Local-energy lower bounds in the Pᵉ sector of (p̄, K⁻, ⁴He)

Particle 1 is an antiproton of mass 1.901, 2 is a kaon of mass 1, and 3 is a ⁴He nucleus of mass 7.55, idealized as nonrelativistic point charges in continuous space. With ħ, e and the kaon's mass set to 1,
H = p₁²/3.802 + p₂²/2 + p₃²/15.1 − 2/r₁ − 2/r₂ + 1/r₁₂,
where r₁ and r₂ are measured from particle 3 and p₃ = −p₁ − p₂.
The Pᵉ sector has L = 1 and even parity. It has no s orbitals, so its continuum starts at E∞ = −0.75931382…, the 2p energy of (p̄, ⁴He), whose reduced mass is about 1.519. Bound the bottom E₁ of its spectrum from below without knowing any higher level, with gaps relative to the binding energy B = E∞ − E₁.

Bounds and the final range are rounded outwards (lower ends down, upper ends up). Gaps come from the printed numbers.

Barta's inequality. Every function of the sector with L_z = 1 is A times a function of r₁, r₂, r₁₂, with wⱼ = xⱼ + iyⱼ and A = w₁z₂ − z₁w₂. Take φ = N exp(−S) with N = A, which needn't be normalizable. Writing ψ = φf gives ⟨H⟩ = ∫ |φ|² Σᵢ|∇ᵢf|²/(2mᵢ) + ⟨Hφ/φ⟩, so E₁ is at least the infimum of the local energy Hφ/φ = V + Σᵢ(ΔᵢS − |∇ᵢS|² + 2∇ᵢS·∇ᵢN/N)/(2mᵢ), as the kinetic energy annihilates N. The poles of the potential V cancel if S's slope in each distance is exactly that pair's reduced mass times its attraction, divided by 1 plus the order of N's zero where that pair meets, here 1.5186277 × 2/2, (151/171) × 2/2 and −(1901/2901) × 1/2. That gives S₀ ≈ 1.51863r₁ + 0.883041r₂ − 0.327646r₁₂ and, with θᵢ the angle at particle i,
Hφ/φ ≈ −1.283 + 0.262 cos θ₁ + 0.289 cos θ₂ − 0.178 cos θ₃.
This is least on a straight line, since a stationary triangle would need all three cosines' coefficients to share a strict sign. With particle 1, 2 or 3 in the middle it is −1.434, −1.488 or −0.554, so E₁ ≥ −1.49. Dropping the repulsion and p₃² gives −1.4505, which is better. From above, 126 Hylleraas terms give E₁ ≤ −0.89343, which sets the scale B ≈ 0.1341.

Cubic corrections. Take S = S₀ + P/(ℓ² + r₁² + r₂²) with ℓ = 3, where the cubic P leaves those slopes unchanged wherever two particles meet. Hφ/φ is concave in P, so the best P solves a convex problem. Its terms were dropped one at a time, always the one least missed on a sample of triangles. The table admits them in the reverse order, and gives the best bound so far:
term added | E₁ ≥ | gap/B
r₁₂² | −1.49 | 4.4
r₁³ | −1.487 | 4.4
r₂³ | −1.304 | 3.1
r₂(r₁² − r₁₂²) | −1.176 | 2.1
r₁(r₂² − r₁₂²) | −1.114 | 1.6
r₁₂³ | −1.114 | 1.6
[r₁r₂(r₁ + r₂ − r₁₂) + r₁₂(r₁² + r₂²)/2] | −1.014 | 0.90
r₁² | −1.012 | 0.88
r₂² | −0.9836 | 0.67
r₁₂(r₁² − r₂²) | −0.9836 | 0.67
With all the terms, ℓ = 1 gives −1.01, ℓ = 6 gives −0.997 and ℓ = 10 gives −1.039.

Certificates. Clearing denominators turns Hφ/φ − E into a polynomial of degree 11, and its Bernstein coefficients are checked to be nonnegative on boxes of size and shape that cover all triangles, however large. With P's coefficients rounded, which can cost a little,
P = 0.79r₁₂² − 0.54r₁³ − 0.51r₂³ proves E₁ ≥ −1.305;
P = 0.67r₁₂² − 0.29r₁³ − 0.24r₂³ − 0.063r₁(r₂² − r₁₂²) − 0.11r₂(r₁² − r₁₂²) proves E₁ ≥ −1.115;
P = r₁² + 0.85r₂² + 0.32r₁₂² − 0.55r₁³ − 0.46r₂³ − 0.15r₁₂³ − 0.24r₁(r₂² − r₁₂²) − 0.33r₂(r₁² − r₁₂²) + 0.29[r₁r₂(r₁ + r₂ − r₁₂) + r₁₂(r₁² + r₂²)/2] proves E₁ ≥ −0.9853. On a few triangles, the local energy of S₀ compares as follows with that for the last P, whose three parts use the unrounded slopes:
r₁, r₂, r₁₂ | Hφ/φ for S₀ | S's three slopes | V | terms linear in S | quadratic term | Hφ/φ
1, 2, 1 | −1.433 | 1.53, 0.757, −0.175 | −2.000 | 2.307 | −1.277 | −0.970
1, 2, 2 | −1.009 | 1.53, 0.792, −0.0973 | −2.500 | 2.684 | −1.086 | −0.902
1, 5, 4 | −1.433 | 1.53, 0.434, 0.0381 | −2.150 | 2.226 | −0.952 | −0.876
2, 1, 1 | −1.488 | 1.34, 0.901, −0.188 | −2.0000 | 2.3193 | −1.2756 | −0.9563
2, 3, 4 | −0.805 | 1.40, 0.679, 0.00258 | −1.4167 | 1.3094 | −0.8757 | −0.9830
4, 5, 1 | −1.433 | 1.30, 0.606, −0.217 | 0.100 | 0.052 | −0.926 | −0.774
5, 2, 4 | −1.246 | 0.974, 0.915, −0.0238 | −1.15000 | 1.24249 | −0.85874 | −0.76625
6, 8, 10 | −0.894 | 1.20, 0.531, 0.0722 | −0.483 | 0.380 | −0.700 | −0.803

What holds the cubic bound down at ℓ = 3. The dual optimum (uncertified) is a distribution over the triangles where Hφ/φ is least. Each row merges nearby triangles and shows the heaviest:
weight | r₁, r₂, r₁₂
68% | 1.89, 3.14, 4.04
13% | infinitely large, as 1.00 : 1.00 : ≈ 0 (flat)
9% | 0.21, 2.63, 2.42 (flat)
5% | 1.29, 1.29, ≈ 0 (flat)
3% | 2.30, ≈ 0, 2.30 (flat)
2% | infinitely large, as 1.00 : ≈ 0 : 1.00 (flat)
< 1% | all others

Higher degrees. Take S = S₀ + P/(ℓ² + r₁² + r₂²)ⁿ, with P of degree 2n + 1 and ℓ from a coarse scan:
n | coefficients | ℓ | E₁ ≥ | gap/B | seconds
1 | 10 | 3 | −0.9836 | 0.67 | 2
2 | 40 | 3 | −0.90281 | 0.070 | 10
3 | 98 | 3 | −0.89469 | 0.0094 | 100
So −0.89469 ≤ E₁ ≤ −0.89343. The binding energy lies between 0.13411 and 0.13538.